The order of the levels of a hybrid string potential for charmonium

In the continuum in three dimensions, H = −0.625∇² + V(r), in GeV and GeV⁻¹, for two quarks of mass 1.6, with V(r) = √(1.25 + 0.04r²) + 0.05/r. A level's label starts with its number of radial nodes plus one. In what order do the lowest levels come, and how short a proof does each step have?

Bounds are rounded outwards (lower ones down, upper ones up), and each staircase's heights away from the curve that it bounds, sometimes with an extra margin. Gaps between levels come from the printed numbers.

At a fixed energy ε, the reduced radial function obeys w″ = Qw, with Q = ℓ(ℓ + 1)/r² + 1.6(V − ε). By Sturm's theorem its zeros count the sector's levels below ε, and raising Q can only remove zeros. So a staircase above Q can prove that one level is below ε, and a staircase below Q that the next is above. The table lists consecutive levels from a validated integration, with the running number of states, not counting spin. It then gives the uncertified kinetic energy, the gap to the next level, between the middles of their intervals and relative to the lower one's kinetic energy, a separating ε, and the fewest steps found for the two staircases, with at most 60 each and round radii.

level | E between | states | ⟨T⟩ | gap | ε | steps
1s | 1.4412 and 1.4413 | 1 | 0.138 | 133% | 1.53 | 7 + 2
1p | 1.6254 and 1.6255 | 4 | 0.228 | 78% | 1.71 | 8 + 4
2s | 1.80411 and 1.80412 | 5 | 0.302 | 1.1% | – | none found
1d | 1.80737 and 1.80738 | 10 | 0.311 | 54% | 1.89 | 8 + 8
2p | 1.9738 and 1.9739 | 13 | 0.378 | 2.9% | – | none found
1f | 1.9847 and 1.9848 | 20 | 0.389 | 40% | 2.06 | 9 + 7
3s | 2.13915 and 2.13916 | 21 | 0.443 | 0.65% | – | none found
2d | 2.14202 and 2.14203 | 26 | 0.450 | 3.4% | – | none found
1g | 2.1572 and 2.1573 | 35 | 0.463 | – | – | –

Three of these pairs of staircases are written out below. On a step of height ±k², let a be k times its length. Then y = w′/w becomes k(y + k tanh a)/(k + y tanh a) for +k², and k(y − k tan a)/(k + y tan a) for −k². w starts at zero, and the last step adds a zero if it's entered with y < −k. A wall is an infinitely high step, which starts w at zero or ends the count. Each row gives the radius where a step ends, its height (proved in interval arithmetic), a, the new y and the zeros so far. The proof itself uses unrounded a and y.

For 1p < 1.71, Q = 2/r² + 0.08/r − 2.736 + 1.6√(1.25 + 0.04r²), and a staircase above Q must give at least one zero:
r | height | a | y | zeros
0.84 | wall | – | ∞ | 0
1.55 | 2.003 | 1.005 | 1.853 | 0
2.25 | 0.005 | 0.04950 | 0.8086 | 0
4.1 | −0.377 | 1.136 | −0.1338 | 0
5 | −0.239 | 0.4400 | −0.4178 | 0
6.1 | −0.021 | 0.1594 | −0.8220 | 0
8.4 | 0.531 | 1.676 | 2.756 | 1
∞ | wall | – | – | 1

For 2s > 1.71, Q = 0.016(5/r − 171 + 10√(125 + 4r²)), and a staircase below Q must give at most one zero:
r | height | a | y | zeros
4.5 | −0.841 | 4.127 | 0.6082 | 1
5.8 | −0.422 | 0.8445 | −0.05993 | 1
7.2 | −0.145 | 0.5331 | −0.3138 | 1
∞ | 0.192 | – | k ≈ 0.4382 | 1

For 1d < 1.89, Q = 6/r² + 0.08/r − 3.024 + 1.6√(1.25 + 0.04r²), and a staircase above Q must give at least one zero:
r | height | a | y | zeros
1.5 | wall | – | ∞ | 0
2.35 | 1.549 | 1.058 | 1.586 | 0
3.1 | 0.038 | 0.1462 | 0.7401 | 0
5.3 | −0.328 | 1.260 | −0.2076 | 0
6.2 | −0.183 | 0.3850 | −0.4742 | 0
7.3 | 0.042 | 0.2254 | −0.8804 | 0
9.8 | 0.657 | 2.026 | 1.987 | 1
∞ | wall | – | – | 1

For 2p > 1.89, Q = 2/r² + 0.08/r − 3.024 + 1.6√(1.25 + 0.04r²), and a staircase below Q must give at most one zero:
r | height | a | y | zeros
1.05 | 0.686 | 0.8697 | 1.181 | 0
1.7 | −0.416 | 0.4192 | 0.4921 | 0
5.2 | −0.746 | 3.023 | 0.6384 | 1
6.1 | −0.492 | 0.6313 | 0.07540 | 1
6.9 | −0.31 | 0.4454 | −0.1789 | 1
7.9 | −0.129 | 0.3592 | −0.3858 | 1
9.6 | 0.115 | 0.5765 | −0.5131 | 1
∞ | 0.56 | – | k ≈ 0.7483 | 1

For 1f < 2.06, Q = 2(6/r² + 0.04/r − 1.648 + 0.08√(125 + 4r²)), and a staircase above Q must give at least one zero:
r | height | a | y | zeros
1.9 | wall | – | ∞ | 0
2.75 | 1.96 | 1.190 | 1.686 | 0
3.4 | 0.314 | 0.3642 | 0.9178 | 0
4 | −0.14 | 0.2245 | 0.5335 | 0
6 | −0.325 | 1.140 | −0.2329 | 0
6.9 | −0.19 | 0.3923 | −0.5306 | 0
8 | 0.025 | 0.1739 | −1.192 | 0
11 | 0.759 | 2.614 | 0.9334 | 1
∞ | wall | – | – | 1

For 3s > 2.06, Q = 0.016(5/r − 206 + 10√(125 + 4r²)), and a staircase below Q must give at most two zeros:
r | height | a | y | zeros
3.7 | −1.41 | 4.394 | 0.3920 | 1
6 | −1.13 | 2.445 | 1.853 | 2
7 | −0.66 | 0.8124 | 0.2922 | 2
7.9 | −0.42 | 0.5833 | −0.1044 | 2
8.9 | −0.19 | 0.4359 | −0.3460 | 2
10.5 | 0.07 | 0.4233 | −0.5036 | 2
∞ | 0.51 | – | k ≈ 0.7141 | 2